Temple's bound with a proved gap for a 10-site piece of the triangular lattice in the Hubbard model

The sites, with one orbital each, lie on a triangular grid:

     1
   2   3   4   5
 6   7   8   9
          10

The 17 nearest-neighbour bonds are 1–2–3–4–5, 6–7–8–9–10, 1–3, 2–6, 2–7, 3–7, 3–8, 4–8, 4–9, 5–9 and 8–10. The Hamiltonian is H = −t Σ hᵢⱼ + U Σ nᵢ↑nᵢ↓, where hᵢⱼ = Σσ (c†ᵢσ cⱼσ + h.c.) hops along a bond. Here t = 1 and U = 2, so energies are in units of t.

With six electrons and total spin 0, this finite lattice model has 4,950 multiplets, with energies E₀ ≤ E₁ ≤ …. We bound E₀ from both sides, using only products of the Hamiltonian with vectors.

Bounds are rounded outwards: lower ones (including Temple's ρ) down, and upper ones (the mean energies) up. Differences and percentages come from the printed numbers.

Temple's inequality says that a state with mean energy m and variance σ² gives E₀ ≥ m − σ²/(ρ − m), provided that m < ρ ≤ E₁. It follows from ⟨(H − E₀)(H − ρ)⟩ ≥ 0. A Ritz value for E₁ is an upper bound, so it can't serve as ρ. But the repulsion is positive, so no level Eⱼ falls as U grows, and at U = 0 all are known. The one-electron levels are −3.7919, −2.4458, −0.7968, −0.5400, −0.1649, 1, 1.3703, 1.4406, 1.8723 and 2.0561. Listing their occupations from the lowest up, the free singlets begin:

level | occupations | energy
E₀ | 222 | −14.0690
E₁ | 2211 | −13.8122
E₂ | 2202 | −13.5554
E₃ | 22101 | −13.4371
E₄ | 22011 | −13.1803
E₅ | 22002 | −12.8052
E₆ | 221001 | −12.2722
E₇ | 2121 | −12.1632

The free E₁ gives ρ = −13.813, but at U = 2 the best trial state has m = −12.638943, which is above it. So start from E₇ ≥ −12.164 and raise U in steps, with the start and the steps planned from the numerical low spectrum up to the final U. Eⱼ ≥ x means that at most j levels lie below x, so finding i of them in a window under x leaves at most j − i below the window, there and at all larger U. Residuals verify each value to 10⁻⁴ (0.2 s in all, without the planning).

U | known | eigenvalues found below that | conclusion
0.1 | E₇ ≥ −12.164 | −12.1722 | E₆ ≥ −12.173
0.65 | E₆ ≥ −12.173 | −12.2097 | E₅ ≥ −12.210
1.15 | E₅ ≥ −12.210 | −12.2451, −12.3625 | E₃ ≥ −12.363
1.45 | E₃ ≥ −12.363 | −12.3693 | E₂ ≥ −12.370
1.7 | E₂ ≥ −12.370 | −12.4067 | E₁ ≥ −12.407

So ρ = −12.407 is valid at U = 2, whereas such a chain from E₅ or E₆ is estimated to end near −12.88 or −12.51. The trial states are Lanczos vectors grown from the free ground singlet, which has Σ⟨nᵢ↑nᵢ↓⟩ = 2×0.0922 + 2×0.0901 + 2×0.1023 + 2×0.1146 + 2×0.0566 = 0.9116, and so m ≈ −14.0690 + 2×0.9116. The tridiagonal matrix begins with −12.25, −4.85, −3.48, −1.00, −0.57 on its diagonal and 1.47, 3.23, 5.33, 6.41 beside it. Lehmann's bound is Temple's for the vector of the same Krylov space that makes it highest. Widths are shares of the 0.394 that m gains in all.

Lanczos steps | m ≥ E₀ | σ² | ρ − m | Temple | width | Lehmann | width
0 | −12.245 | 2.17 | −0.162 | no bound | – | no bound | –
1 | −12.528 | 0.369 | 0.121 | −15.6 | 780% | −15.25 | 691%
2 | −12.575 | 0.169 | 0.168 | −13.59 | 258% | −13.26 | 174%
3 | −12.596 | 0.107 | 0.189 | −13.17 | 146% | −12.89 | 75%
4 | −12.611 | 0.0919 | 0.204 | −13.07 | 116% | −12.78 | 43%
6 | −12.6293 | 0.0330 | 0.2223 | −12.78 | 38% | −12.686 | 14%
8 | −12.6352 | 0.0116 | 0.2282 | −12.687 | 13% | −12.654 | 4.8%
10 | −12.6378 | 0.00590 | 0.2308 | −12.664 | 6.6% | −12.6453 | 1.9%
12 | −12.63878 | 0.00101 | 0.23178 | −12.6432 | 1.1% | −12.6409 | 0.54%
15 | −12.638936 | 0.000041 | 0.231936 | −12.63912 | 0.047% | −12.63906 | 0.031%
20 | −12.638943 | 0.00000031 | 0.231943 | −12.638945 | 0.00051% | −12.638945 | 0.00051%

Taking E₀ ≈ −12.638943, after six steps the upper bound is off by 0.0096 and Temple's by 0.14. The inequality allows the admixed states to sit at ρ, 0.232 above E₀, while their typical excitation energy σ²/(m − E₀) is 0.0330/0.0096 ≈ 3.4. The numerical E₁ ≈ −12.211 in place of ρ would narrow Temple's last bracket by a factor of 1.85. Temple's result is −12.638945 ≤ E₀ ≤ −12.638943. This singlet is nondegenerate, with the next at least 0.231943 higher.